Quantum Max Cut on a graph with 6 vertices and 9 edges, with weights

On 6 qubits, hᵢⱼ = (1 − SWAPᵢⱼ)/2 projects on a singlet. Bound the top eigenvalue λ of Σ w hᵢⱼ over the 9 edges:
w = 3 on 1–2, 1–5, 3–4, 4–6
w = 2 on 2–3, 2–4, 4–5, 5–6
w = 1 on 3–6

Bounds are rounded outwards (lower ones down, upper ones up). Percentages come from the printed bounds, and the share of λ that the matching achieves is rounded down.

Any state's score bounds λ from below. A maximum cut, {1,4,6} | {2,3,5}, misses 2–3, 4–6, and scores 16/2 as a product state. Singlets on the matching 1–5, 2–3, 4–6 leave 1/4 on the other edges, and score 8 + 13/4 = 11.25.

From above, a star of d edges has Σh ≤ (d+1)/2, so the positive parts of 2⟨h⟩ − 1 form a fractional matching. Its dual, yᵢ + yⱼ ≥ w with y = 5/2 on {4}, 3/2 on {1,2,5} and 1/2 on {3,6}, gives λ ≤ (21 + 8)/2 = 14.5.

Squares of Hermitian operators are nonnegative, and expand by h² = h and {hᵢⱼ, hᵢₖ} = (hᵢⱼ + hᵢₖ − hⱼₖ)/2. Images are under (2 5)(3 6).
  (3 − 2(h₁₂ + h₁₅))² = 9 − 6(h₁₂ + h₁₅) − 2h₂₅, weight 3
  (3 − 2(h₂₃ + h₂₄ + h₃₄))² = 9 − 6(h₂₃ + h₂₄ + h₃₄), weight 2, 2 images
  (3 − 2(h₃₄ + h₃₆ + h₄₆))² = 9 − 6(h₃₄ + h₃₆ + h₄₆), weight 1
The weighted sum is ≥ 0, with constant 3×9 + 2×2×9 + 9 = 72. Dropping non-edges, each coefficient of −h should reach 6w:
  1–2, 1–5: 3×6 = 18
  2–3, 5–6: 2×6 = 12
  2–4, 4–5: 2×6 = 12
  3–4, 4–6: 2×6 + 6 = 18
  3–6: 6
So λ ≤ 72/6 = 12.

Diagonalization certifies 11.84625 ≤ λ ≤ 11.84626. Measured from the lower end, the stars are 22% off and these squares 1.3%. At level k of a hierarchy, a semidefinite program finds the best sum of squares of degree-k polynomials in Paulis or swaps:
  Pauli level 1 (9 moments): λ ≤ 14.5001, 22% off
  swap level 1 (34 moments): λ ≤ 11.8513, 0.043% off
  Pauli level 2 (34 moments): λ ≤ 11.84626, <0.001% off
  swap level 2 (43 moments, 0.1 s): λ ≤ 11.84626, <0.001% off

Total spin 3 scores 0. For each lower total spin S, the top eigenvalue, and its bound from swap level 1 with ⟨hS²⟩ = S(S+1)⟨h⟩ imposed:
  S = 2, irrep [5,1], dimension 6 − 1 = 5: x/2 ≈ 6.599, where x³ − 28x² + 239x − 576 = 0; bound 6.599
  S = 1, irrep [4,2], dimension 15 − 6 = 9: 10.989; bound 11.013
  S = 0, irrep [3,3], dimension 20 − 15 = 5: x/2 ≈ 11.846, where x³ − 46x² + 644x − 2736 = 0; bound 11.847
Only S = 0 has a bound reaching λ.

By the printed squares alone, the matching achieves 11.25/12 ≥ 93.7% of λ.